Ground state of 20 particles with the Yukawa repulsion exp(−r)/r on a sphere under gravity

20 identical classical particles lie on the sphere ρ² + z² = 1, each with the energy U = (1 + z) (ρ is the distance from the z axis). Each of the 190 pairs adds v = exp(−r)/r, with r the straight-line distance. Enclose the lowest energy E₀ over all configurations.

Bounds are rounded outwards (lower ones down, upper ones up). Gaps come from the printed bounds, and shares of the gap are rounded so that they add up.

The tangent in r² at r = 1.45 gives v ≥ 0.35994 − 0.094256r² (rounded outwards). All points lie in a ball of squared radius 1, so Σ_pairs r² ≤ 400, while U ≥ 0, and E₀ ≥ 30.6.

The best of 600 numerical descents (point group C3v), with its particles grouped by place on the meridian, and with distances and energies from the unrounded positions:
particles | ρ | z | azimuths φ (°) | nearest r | ΣU | Σv within
1 | 0 | 1 | – | 0.888 | 2.000 | 0
3 | 0.795 | 0.606 | 95 215 335 | 0.856 | 4.818 | 0.549
3 | 0.908 | 0.419 | 35 155 275 | 0.802 | 4.257 | 0.396
6 | 0.991 | −0.135 | 0 70 120 190 240 310 | 0.753 | 5.189 | 3.252
3 | 0.781 | −0.625 | 35 155 275 | 0.738 | 1.125 | 0.574
3 | 0.658 | −0.753 | 95 215 335 | 0.702 | 0.740 | 0.843
1 | 0 | −1 | – | 0.702 | 0 | 0
Pairs between rows add 41.763. The total, verified and rounded up, gives E₀ ≤ 65.506.

Let K(x, x′) = Σ_m K_m(s, s′) cos m(φ − φ′), s being the place on the meridian. If each K_m is a positive semidefinite form in a few functions of s, then Σ_ij K, with i = j included, is a sum of squares. Subtracting it and sharing the one-body terms among the pairs gives E₀ ≥ 190 min [v − 2K(x, x′) + W(x) + W(x′)] with W = [U − K(x, x)]/19. With functions adapted to the trial configuration above, a semidefinite program picks K at sampled positions, and the minimum is then bounded rigorously on small cells that cover all positions. Its dual, the relaxed optimum, is a pair distribution that no configuration need have. The table gives its (uncertified) particle count and mean z in zones cut midway between the rows above. Gaps are relative to 20a|v′(a)| = 21.9, with a = 0.753 the median nearest distance.
functions for m = 0, 1, … | relaxed optimum | lower bound | gap | seconds
5 2 2 | 0.14 at 0.95, 3.24 at 0.74, 0.34 at 0.33, 9.13 at −0.04, 1.66 at −0.61, 5.16 at −0.82, 0.33 at −0.96 | 56.31 | 42% | 6.9
6 3 3 2 1 | 0.43 at 0.92, 2.43 at 0.81, 5.1 at 0.31, 4.77 at −0.28, 3.09 at −0.46, 3.64 at −0.87, 0.54 at −0.95 | 62.22 | 15% | 7.1
8 6 4 4 3 2 1 | 0.68 at 0.95, 3.29 at 0.68, 2.65 at 0.34, 5.49 at −0.09, 3.69 at −0.51, 3.65 at −0.83, 0.55 at −0.96 | 64.964 | 2.5% | 8.4
11 9 7 6 5 5 4 3 1 1 | 0.77 at 0.95, 3.03 at 0.7, 3.15 at 0.34, 6.08 at −0.13, 3.19 at −0.56, 3.01 at −0.82, 0.77 at −0.97 | 65.331 | 0.80% | 11
13 12 11 10 9 8 7 6 5 4 3 2 1 | 0.75 at 0.94, 3.15 at 0.7, 3.11 at 0.33, 5.67 at −0.12, 3.59 at −0.54, 2.9 at −0.82, 0.83 at −0.97 | 65.348 | 0.72% | 16

A harmonic costs nothing on a thin ring where its own sum vanishes. On the trial's largest row, the unrounded angles give Σ_ij cos m(φ − φ′) = 0, 0, 2.63, 0, 0, 26.24, 0, 0, 19.3, 0, 0, 7.54 for m = 1 to 12. Of the best kernel's gap of 0.158 (with shares from unrounded values), 32% is the trial's Σ_ij K, led by m = 6 (12%), m = 0 (11%) and m = 3 (8%). Passing from sampled positions to whole cells loses 17%, and the rest is pairs above the minimum.

The number n of particles with z > cos(5π/32) ≈ 0.882 is 1 in the trial and 0.85 in the best kernel's relaxed optimum. Adding up the table's zones by their means would give 0.75, but the cut runs through a zone. Once n is fixed, pairs with two, one or no particles there can have separate minima. For n = 1 a new kernel gives 19 × 0.343915 + 171 × 0.343849 ≥ 65.332. One more kernel is made for n = 0 and one for n = 2 to 20 together (32 s in all), and each n takes the best bound from any kernel, the earlier ones included:
n | E, at least
0 to 2 | 65.348
3 | 65.358
4 | 65.384
5 | 65.413
6 | 65.444
7 | 65.478
8 to 20 | 65.515
Bounds above 65.506 rule out all but n = 0 to 7 for a ground state. In all, 65.348 ≤ E₀ ≤ 65.506, a gap of 0.72% against the tangent's 159%.